Slowest relaxation of a stirred mixture of 3 species

N particles react by
2A ⇌ 2B, k = 18 forward, 2 back
2A ⇌ 2C, k = 3 forward, 3 back
A + C ⇌ B + C, k = 9 forward, 3 back
A + C ⇌ 2C, k = 2 forward, 2 back
2B ⇌ B + C, k = 1 forward, 3 back
B + C ⇌ 2C, k = 3 forward, 9 back
at rates k·nn′/N, or k·n(n − 1)/N for like reactants. Bound the master equation's least nonzero decay rate Δ, over all compositions, as N → ∞.

All bounds are rounded outwards (lower ones down, upper ones up). The percentage width comes from the printed bounds.

Write dp/dt = −Hp/N. Detailed balance holds at A:B:C = 1:3:1, so H is similar to a sum of positive terms hᵢⱼ, one for each pair of particles. Two particles: H = [[42,0,−4,0,−6], [0,11,0,−3,−4], [−36,0,6,−3,0], [0,−9,−2,9,−18], [−6,−2,0,−3,28]] on AA,AC,BB,BC,CC; and H = 0 on any other pair. So a pair term has norm at most 47.56.

Upper bounds. The fractions obey a′ = −42a² − 11ac + 4b² + 3bc + 8c², b′ = 36a² + 9ac − 5b² − 3bc + 9c², c′ = 6a² + 2ac + b² − 17c². Near an equilibrium, linear observables are eigenfunctions up to an error of order 1/√N, so each nonzero eigenvalue x of the linearized dynamics is at least Δ. Its matrix is minus the Jacobian. For example, by composition A:B:C,
1:3:1 has [[95,−27,−14], [−81,33,−18], [−14,−6,32]]/5, x(5x² − 160x + 948) = 0, so Δ ≤ (80 − 2√415)/5 ≤ 7.852.

Lower bounds. H² sums products of pair terms that coincide (≥ 0), share one particle (T) or are disjoint (R ≥ 0). If T + tR ≥ κH for n particles and some fixed t, averaging over the n-subsets of N particles gives T + tR(n − 3)/(N − 3) ≥ κH(N − 2)/(n − 2). For large N the left side is at most H², so Δ ≥ κ/(n − 2). For n = 3, κ is the least generalized eigenvalue away from the zero mode. On the class of connected states on which H acts:
AAA,AAB,AAC,ABB,ABC,ACC,BBB,BBC,BCC,CCC: H = [[126,0,0,−4,0,−6,0,0,0,0], [0,42,0,0,0,0,−12,0,−6,0], [0,0,64,0,−3,−4,0,−4,0,−18], [−108,0,0,6,−3,0,0,0,0,0], [0,0,−18,−2,20,−18,0,−6,−4,0], [−18,0,−4,0,−3,50,0,0,−6,−12], [0,−36,0,0,0,0,18,−6,0,0], [0,0,−36,0,−9,0,−6,24,−24,0], [0,−6,0,0,−2,−18,0,−8,46,−54], [0,0,−6,0,0,−4,0,0,−6,84]], T = [[10584,0,0,−336,0,−636,0,0,36,72], [0,288,0,0,0,108,−144,60,−108,324], [0,0,2162,0,−156,−252,24,−142,180,−1356], [−9072,0,0,288,−33,432,0,18,12,0], [0,0,−936,−22,252,−486,18,−64,90,756], [−1908,36,−252,48,−81,1640,0,76,−396,−906], [0,−432,216,0,27,0,234,−162,90,0], [0,180,−1278,18,−96,684,−162,480,−924,1134], [324,−108,540,4,45,−1188,30,−308,1566,−4914], [72,36,−452,0,42,−302,0,42,−546,4890]], κ = −4.847
That proves nothing.

Lower bounds on Δ as n grows. Knabe's version uses only the n-particle gap ε and the pair term's norm, and the other columns are κ/(n − 2):
n | largest matrix | gap ε of H ≥ | Knabe (ε − 47.56)/(n − 2) | t = 0 | t = 1 | t = 100 | seconds
3 | 10 | 2.588 | none | fails (≈ −4.8) | fails (≈ −4.8) | fails (≈ −4.8) | 0.01
4 | 15 | 6.534 | none | fails (≈ −2.2) | fails (≈ −0.63) | 3.11 | 0.02
5 | 21 | 11.63 | none | fails (≈ −0.98) | 1.32 | 7.68 | 0.02
7 | 36 | 25.37 | none | 0.359 | 3.60 | 7.786 | 0.03
10 | 66 | 55.24 | 24/25 | 1.16 | 5.65 | 7.816 | 0.04
15 | 136 | 98.46 | 3.91 | 1.67 | 6.36 | 7.831 | 0.1
25 | 351 | 177.4 | 5.64 | 2.03 | 6.96 | 7.840 | 0.6

So 7.840 ≤ Δ ≤ 7.852, a width of 0.15% of the upper bound. A worst state (uncertified) at n = 25, t = 100 has mean composition 19:59:22%, against 20:60:20% for the best equilibrium above.